What does it cost to align the spins of No²⁴⁺?

The nobelium ion No²⁴⁺ has 78 electrons and a fixed nucleus, with H = Σᵢ(−½∇ᵢ² − 102/rᵢ) + W (continuum, nonrelativistic, atomic units), where W sums 1/rᵢⱼ over 3003 pairs. Bound the lowest energy E(S) at total spin S = 0, 6, 12, 18, 23, 29, 34, 38 and 39, and compare it with the ground state's, E₀.

Bounds, including those on the percentage cost of full polarization, are rounded outwards (lower ones down, upper ones up). Gaps and percentages come from the printed numbers.

The Hartree–Fock determinant [Xe] 4f¹⁴ 5d¹⁰ ¹S gives E₀ ≤ −32588. A multiplet of spin S or more has a component with 39 + S electrons up and 39 − S down, which fill levels separately. Without W, shell n holds n² of each at −5202/n²:

S | up, by shell | down, by shell | Σ 1/(2n²) | E(S) ≥
0 | 1 + 4 + 9 + 16 + 9 | 1 + 4 + 9 + 16 + 9 | 109/25 | −45362
6 | 1 + 4 + 9 + 16 + 15 | 1 + 4 + 9 + 16 + 3 | 109/25 | −45362
12 | 1 + 4 + 9 + 16 + 21 | 1 + 4 + 9 + 13 | 3461/800 | −45011
18 | 1 + 4 + 9 + 16 + 25 + 2 | 1 + 4 + 9 + 7 | 1223/288 | −44181
23 | 1 + 4 + 9 + 16 + 25 + 7 | 1 + 4 + 9 + 2 | 599/144 | −43278
29 | 1 + 4 + 9 + 16 + 25 + 13 | 1 + 4 + 5 | 95/24 | −41183
34 | 1 + 4 + 9 + 16 + 25 + 18 | 1 + 4 | 15/4 | −39015
38 | 1 + 4 + 9 + 16 + 25 + 22 | 1 | 119/36 | −34391
39 | 1 + 4 + 9 + 16 + 25 + 23 | 0 | 203/72 | −29334

This already excludes S = 39 for the ground state. Smearing the 78 electrons to Gaussians of width s lowers their repulsion, and their difference from a screening charge (charges q shaped like exp(−r²/a²)) has a positive Coulomb energy. Dropping that square gives Onsager's inequality W ≥ Σᵢu(rᵢ) − D, with u(r) = maxₛ[Σq erf(r/√(a² + s²))/r − 1/(√(2π)s)] and D = ΣΣqq′/√(π(a² + a′²)). That leaves independent electrons, whose lowest levels we add up. In −½∇² − 102/r + u with no condition on the spin, (q, a) = (3.2, 0.019), (13.2, 0.067), (33.2, 0.2), (28.2, 0.49) gives D ≤ 10777.23 and, per electron, the lower bounds 1s² −4630.01, 2s² −844.51, 2p⁶ −822.56, 3s² −239.31, 3p⁶ −227.93, 3d¹⁰ −206.08, 4s² −80.87, 4p⁶ −75.30, 4d¹⁰ −64.71, 4f¹⁴ −49.95, 5s² −34.28, 5p⁶ −31.83, 5d¹⁰ −27.32, so E₀ ≥ −22284.08 − 10777.23 ≥ −33062.

Refitting the screening for each S, and taking a determinant of that spin, brackets each excitation energy:

S | determinant | E(S) ≤ | E(S) ≥ | E(S) − E₀
0 | [Xe] 4f¹⁴ 5d¹⁰ | −32588 | −33062 | 0 to 474
6 | [Kr] 4d¹⁰ 4f¹⁴ 5s² 5p⁵ 5d⁵ 5f⁶ | −32551 | −33022 | 0 to 511
12 | [Kr] 4d¹⁰ 4f¹¹ 5s 5p³ 5d⁵ 5f⁷ 5g 6s 6p³ | −32416 | −32874 | 0 to 646
18 | [Kr] 4d⁸ 4f⁷ 5s 5p³ 5d⁵ 5f⁷ 5g⁷ 6s 6p³ | −32163 | −32603 | 0 to 899
23 | [Ar] 3d¹⁰ 4s² 4p⁴ 4d⁵ 4f⁷ 5s 5p³ 5d⁵ 5f⁷ 5g⁹ 6s 6p³ 6d³ | −31865 | −32286 | 302 to 1197
29 | [Ar] 3d⁶ 4s 4p³ 4d⁵ 4f⁷ 5s 5p³ 5d⁵ 5f⁷ 5g⁹ 6s 6p³ 6d⁵ 6f⁴ | −30853 | −31233 | 1355 to 2209
34 | [Ne] 3s 3p³ 3d⁵ 4s 4p³ 4d⁵ 4f⁷ 5s 5p³ 5d⁵ 5f⁷ 5g⁹ 6s 6p³ 6d⁵ 6f⁷ 6g 7s | −29598 | −29933 | 2655 to 3464
38 | 1s² 2s 2p³ 3s 3p³ 3d⁵ 4s 4p³ 4d⁵ 4f⁷ 5s 5p³ 5d⁵ 5f⁷ 5g⁹ 6s 6p³ 6d⁵ 6f⁷ 6g⁶ | −26005 | −26267 | 6321 to 7057
39 | 1s 2s 2p³ 3s 3p³ 3d⁵ 4s 4p³ 4d⁵ 4f⁷ 5s 5p³ 5d⁵ 5f⁷ 5g⁹ 6s 6p³ 6d⁵ 6f⁷ 6g⁷ | −21249 | −21472 | 11116 to 11813

Here are the certificates for four of these rows. For S = 18, (q, a) = (3.2, 0.019), (13.3, 0.068), (27.3, 0.19), (33.5, 0.53) and D ≤ 9890.89 (the unrounded sum of self-energies near 215, 1038, 1565, 845 and cross terms near 680, 516, 228, 2030, 941, 1833). For S = 23, (q, a) = (3.1, 0.019), (11.6, 0.064), (25.1, 0.17), (37.3, 0.53) and D ≤ 9554.55 (the unrounded sum of self-energies near 202, 839, 1478, 1047 and cross terms near 608, 513, 246, 1809, 915, 1898). For S = 34, (q, a) = (3.1, 0.019), (11.5, 0.066), (25.9, 0.23), (36.7, 0.64) and D ≤ 7904.95 (the unrounded sum of self-energies near 202, 799, 1164, 840 and cross terms near 586, 393, 200, 1405, 740, 1577). For S = 39, (q, a) = (2.9, 0.029), (11, 0.096), (28.4, 0.27), (35.4, 0.69) and D ≤ 6795.63 (the unrounded sum of self-energies near 116, 503, 1192, 725 and cross terms near 359, 342, 168, 1230, 631, 1531). Lower bounds on the filled levels:

subshell | S = 18 | S = 23 | S = 34 | S = 39
1s | 1↑ 1↓ −4650.11 | 1↑ 1↓ −4658.61 | 1↑ 1↓ −4719.44 | 1↑ −4832.76
2s | 1↑ 1↓ −863.07 | 1↑ 1↓ −870.63 | 1↑ 1↓ −923.15 | 1↑ −981.11
2p | 3↑ 3↓ −841.46 | 3↑ 3↓ −849.11 | 3↑ 3↓ −903.67 | 3↑ −970.15
3s | 1↑ 1↓ −255.27 | 1↑ 1↓ −261.53 | 1↑ −296.52 | 1↑ −320.67
3p | 3↑ 3↓ −244.14 | 3↑ 3↓ −250.51 | 3↑ −287.13 | 3↑ −313.89
3d | 5↑ 5↓ −222.83 | 5↑ 5↓ −229.51 | 5↑ −270.01 | 5↑ −300.55
4s | 1↑ 1↓ −91.38 | 1↑ 1↓ −95.72 | 1↑ −113.30 | 1↑ −123.28
4p | 3↑ 3↓ −85.94 | 3↑ 1↓ −90.35 | 3↑ −108.49 | 3↑ −119.28
4d | 5↑ 3↓ −75.71 | 5↑ −80.27 | 5↑ −99.76 | 5↑ −111.48
4f | 7↑ −61.86 | 7↑ −66.74 | 7↑ −88.61 | 7↑ −100.28
5s | 1↑ −38.81 | 1↑ −40.67 | 1↑ −48.74 | 1↑ −52.58
5p | 3↑ −36.27 | 3↑ −38.11 | 3↑ −46.25 | 3↑ −50.32
5d | 5↑ −31.60 | 5↑ −33.41 | 5↑ −41.72 | 5↑ −45.93
5f | 7↑ −25.54 | 7↑ −27.31 | 7↑ −35.75 | 7↑ −39.65
5g | 7↑ −19.01 | 9↑ −20.77 | 9↑ −28.46 | 9↑ −31.69
6s | 1↑ −20.55 | 1↑ −21.28 | 1↑ −24.30 | 1↑ −25.64
6p | 3↑ −19.38 | 3↑ −20.08 | 3↑ −23.06 | 3↑ −24.45
6d | empty | 3↑ −17.93 | 5↑ −20.80 | 5↑ −22.17
6f | empty | empty | 7↑ −17.87 | 7↑ −19.01
6g | empty | empty | 1↑ −14.50 | 7↑ −15.25
7s | empty | empty | 1↑ −14.59 | empty

So E(18) ≥ −22712.06 − 9890.89 ≥ −32603, E(23) ≥ −22731.19 − 9554.55 ≥ −32286, E(34) ≥ −22027.14 − 7904.95 ≥ −29933 and E(39) ≥ −14675.50 − 6795.63 ≥ −21472. As −32286 > −32588, every ground state of No²⁴⁺ has S ≤ 22. S = 18 is not excluded: its determinant is 425 above the best one, but its gap is 440. Between neighbouring rows the bounds prove E(23) < E(29), E(29) < E(34), E(34) < E(38) and E(38) < E(39).

Each gap, split by evaluating the steps in the determinant, against its exchange energy X (uncertified):

S | gap | smearing loss | dropped square | the rest | X | gap/X
0 | 474 | 206 | 264 | 4 | 489 | 0.97
6 | 471 | 205 | 262 | 4 | 489 | 0.96
12 | 458 | 199 | 256 | 3 | 483 | 0.95
18 | 440 | 190 | 247 | 3 | 477 | 0.92
23 | 421 | 180 | 238 | 3 | 474 | 0.89
29 | 380 | 161 | 216 | 3 | 456 | 0.83
34 | 335 | 139 | 193 | 3 | 444 | 0.75
38 | 262 | 105 | 155 | 2 | 413 | 0.63
39 | 223 | 82 | 138 | 3 | 387 | 0.58

From S = 0 to 39 the antiparallel pairs, which no Fermi hole keeps apart, go from 1521 to 0, and the smearing loss from 42% to 21% of X. Full polarization costs between 34.1% and 35.8% of the total binding energy.